The least kinetic energy at given moments

(a) A state of a plane rotor has ⟨c⟩ = 0, ⟨c²⟩ = 25/38, ⟨c³⟩ = 0, ⟨c⁴⟩ = 163/304, ⟨c⁵⟩ = 0 and ⟨c⁶⟩ = 283/608, where c = cos θ and θ is its angle. Bound the least possible value T of ‖∇ψ‖² for such a state, with ‖ψ‖ = 1.
(b) As in (a), with ⟨c⟩ = 4/5, ⟨c²⟩ = 7/10, ⟨c³⟩ = 22/35, ⟨c⁴⟩ = 323/560, ⟨c⁵⟩ = 15/28 and ⟨c⁶⟩ = 563/1120.

Bounds are rounded outwards (lower ones down, upper ones up). Gaps and percentages come from the rounded numbers as printed.

(a) Every real W(θ) gives T ≥ ⟨W′ − W²⟩. For W = ΣaᵢWᵢ that is a·b − a·Ma, with bᵢ = ⟨Wᵢ′⟩ and Mᵢⱼ = ⟨WᵢWⱼ⟩, and it is largest at Ma = b/2.

Take W₁ = sin θ:
  b₁ = ⟨c⟩ = 0
  M₁₁ = ⟨−c² + 1⟩ = −25/38 + 1 = 13/38
That gains nothing, as the odd moments vanish.

Add W₂ = c sin θ:
  b₂ = ⟨2c² − 1⟩ = 25/19 − 1 = 6/19
  M₁₂ = ⟨−c³ + c⟩ = 0
  M₂₂ = ⟨−c⁴ + c²⟩ = −163/304 + 25/38 = 37/304
The best field is W = (48c/37) sin θ, so T ≥ ((48/37)·(6/19))/2 = 144/703 > 0.2048.

Add W₃ = c² sin θ:
  b₃ = ⟨3c³ − 2c⟩ = 0
  M₁₃ = ⟨−c⁴ + c²⟩ = −163/304 + 25/38 = 37/304
  M₂₃ = ⟨−c⁵ + c³⟩ = 0
  M₃₃ = ⟨−c⁶ + c⁴⟩ = −283/608 + 163/304 = 43/608
That gains nothing, as the odd moments vanish.

The given moments are those of ψ = 1 + c², as follows from ⟨cⁿ⁺²⟩/⟨cⁿ⟩ = (n + 1)/(n + 2) and odd moments vanishing on the bare measure. In those averages
  norm = ⟨c⁴ + 2c² + 1⟩ = 3/8 + 1 + 1 = 19/8
  kinetic = ⟨−4c⁴ + 4c²⟩ = −3/2 + 2 = 1/2
so T ≤ (1/2)/(19/8) = 4/19 < 0.2106.

So 0.2048 ≤ T ≤ 0.2106, a gap of 2.8% of the upper bound.

(b) Take W₁ = sin θ:
  b₁ = ⟨c⟩ = 4/5
  M₁₁ = ⟨−c² + 1⟩ = −7/10 + 1 = 3/10
The best field is W = (4/3) sin θ, so T ≥ ((4/3)·(4/5))/2 = 8/15 > 0.53333.

Add W₂ = c sin θ:
  b₂ = ⟨2c² − 1⟩ = 7/5 − 1 = 2/5
  M₁₂ = ⟨−c³ + c⟩ = −22/35 + 4/5 = 6/35
  M₂₂ = ⟨−c⁴ + c²⟩ = −323/560 + 7/10 = 69/560
The best field is W = (196/99 − 112c/99) sin θ, so T ≥ ((196/99)·(4/5) − (112/99)·(2/5))/2 = 56/99 > 0.56565.

Add W₃ = c² sin θ:
  b₃ = ⟨3c³ − 2c⟩ = 66/35 − 8/5 = 2/7
  M₁₃ = ⟨−c⁴ + c²⟩ = −323/560 + 7/10 = 69/560
  M₂₃ = ⟨−c⁵ + c³⟩ = −15/28 + 22/35 = 13/140
  M₃₃ = ⟨−c⁶ + c⁴⟩ = −563/1120 + 323/560 = 83/1120
The best field is W = (160c²/143 − 304c/143 + 896/429) sin θ, so T ≥ ((896/429)·(4/5) − (304/143)·(2/5) + (160/143)·(2/7))/2 = 1712/3003 > 0.57009.

The given moments are those of ψ = 1 + 2c + c², as follows from ⟨cⁿ⁺²⟩/⟨cⁿ⟩ = (n + 1)/(n + 2) and odd moments vanishing on the bare measure. In those averages
  norm = ⟨c⁴ + 4c³ + 6c² + 4c + 1⟩ = 3/8 + 3 + 1 = 35/8
  kinetic = ⟨−4c⁴ − 8c³ + 8c + 4⟩ = −3/2 + 4 = 5/2
so T ≤ (5/2)/(35/8) = 4/7 < 0.57143.

So 0.57009 ≤ T ≤ 0.57143, a gap of 0.23% of the upper bound. The successive lower bounds 0.53333, 0.56565 and 0.57009 reach 93.3%, 99.0% and 99.77% of it.